A moment hierarchy for spins 1/2 on a 24-site fragment of the honeycomb lattice

All 24 sites have spin s = 1/2. H = Σ J Sᵢ·Sⱼ over 27 bonds:
J = 1 on 1–2, 1–4, 2–5, 3–6, 4–7, 5–6, 5–8, 6–9, 7–8, 7–12, 9–10, 9–13, 10–14, 11–12, 12–15, 13–17, 14–18, 15–16, 15–19, 16–20, 17–18, 17–21, 19–22, 20–21, 20–23, 21–24, 22–23
It has 1.7×10⁷ states and 6 site symmetries. Enclose its ground-state energy E₀.

Bounds are rounded outwards (lower ones down, upper ones up). Gaps and percentages come from the printed bounds.

Luttinger–Tisza. As a matrix, J + diag(μ) ⪰ 0 for μ = 2 on {1,2,4,8,10,13,14,16,18,19,22,23}, 1 on {3,11,24} and 3 on {5,6,7,9,12,15,17,20,21}. Then H + ½Σ μSᵢ² is a sum of squares, and E₀ ≥ −½Σ μ s(s+1) = −½(12×2×0.75 + 3×1×0.75 + 9×3×0.75) ≥ −20.250. With s² instead, unentangled states have ⟨H⟩ ≥ −6.750.

Or split H into solvable pieces and their symmetry images, and add up the minima. S(A) sums the spins on the sites A:
  S₅·S(2,6,8) ≥ −(1/2)×(3/2 + 1) = −1.25 [6 images]
  S₁·S(2,4) ≥ −(1/2)×(1 + 1) = −1; likewise S₁₄·S(10,18) and S₂₂·S(19,23)
  S₃·S₆ ≥ −(1/2)×(1/2 + 1) = −0.75; likewise S₁₁·S₁₂ and S₂₁·S₂₄
So E₀ ≥ −6×1.25 − 3×1 − 3×0.75 = −12.75. Luttinger–Tisza's optimum would make S₅·S(2,6,8) ≈ −2.2, below its minimum.

Singlets on 1–2, 3–6, 4–7, 5–8, 9–10, 11–12, 13–17, 14–18, 15–16, 19–22, 20–23, 21–24 give E₀ ≤ −12×0.75 = −9.

Matrix-product states of spin 0 keeping 10, 30 and 100 multiplets (1 s) certify E₀ ≤ −11.296, −11.297 and −11.297. From below, minimize ⟨H⟩ over moments that obey ⟨O†O⟩ ≥ 0 for O in a growing span of operators, and two commutator conditions that any ground state meets. Quadratics are Sᵢ·Sⱼ, Sᵢ×Sⱼ and the symmetric traceless tensors SᵢᵃSⱼᵇ. Gaps are relative to the best trial energy, −11.297:
  the identity and the 24 spins, which is Luttinger–Tisza with the best μ (54 moments, <0.1 s): E₀ ≥ −20.250, gap 79%
  + quadratics on the 27 bonds (225 moments, 0.1 s): E₀ ≥ −11.646, gap 3.1%
  + quadratics on 66 pairs within distance 2 (952 moments, 1 s): E₀ ≥ −11.503, gap 1.8%
  + ⟨[H, Sᵢ·Sⱼ×Sₖ]⟩ = 0 on connected sites (952 moments, 0.9 s): E₀ ≥ −11.486, gap 1.7%
  + ⟨[O†, [H, O]]⟩ ≥ 0 on bonds (952 moments, 1 s): E₀ ≥ −11.437, gap 1.2%
  + Sᵢ(Sⱼ·Sₖ) and Sᵢ·Sⱼ×Sₖ on connected sites (2638 moments, 7 s): E₀ ≥ −11.342, gap 0.40%
So −0.4726 ≤ E₀/24 ≤ −0.4707. Entanglement gains at least −6.75 + 11.297 = 4.547, and the enclosure's width, 0.045, is 0.99% of that.

The quadratics gain 8.747 in reaching −11.503. That bound falls to −11.524 (under 1% of the gain lost) without Sᵢ·Sⱼ, falls to −11.780 (3% of the gain lost) without Sᵢ×Sⱼ and falls to −11.508 (under 1% of the gain lost) without the tensors.

Uncertified mean ⟨Sᵢ·Sⱼ⟩ in the last relaxation (trial state in brackets), for 54 of the 276 pairs:
  distance 1: −0.470 (−0.469) on 6 pairs like 1–2, −0.427 (−0.431) on 6 pairs like 2–5, −0.625 (−0.636) on 3 pairs like 3–6, −0.237 (−0.223) on 6 pairs like 5–6, −0.443 (−0.442) on 6 pairs like 5–8
  distance 2: 0.196 (0.196) on 6 pairs like 1–5, 0.213 (0.212) on 3 pairs like 2–4
  distance 3: −0.088 (−0.078) on 6 pairs like 1–6
  distance 4: 0.101 (0.089) on 6 pairs like 1–3
  distance 5: −0.074 (−0.028) on 6 pairs like 1–10
The pieces' gap of 13% arises as the trial state's unrounded correlations give S₅·S(2,6,8) ≈ −1.10 against −1.25, S₁·S(2,4) ≈ −0.94 against −1 and S₃·S₆ ≈ −0.64 against −0.75.

With ⟨H⟩ at most the trial energy, quadratics and commutators certify that in any ground state ⟨Sᵢ·Sⱼ⟩, averaged over the 6 pairs like 5–6, is in [−0.31, −0.173], out of [−0.75, 0.25]. Likewise S(S+1) ≤ 3.9, so the total spin is at most 1. As no loop is frustrated, Lieb–Mattis does better, and gives exactly 0.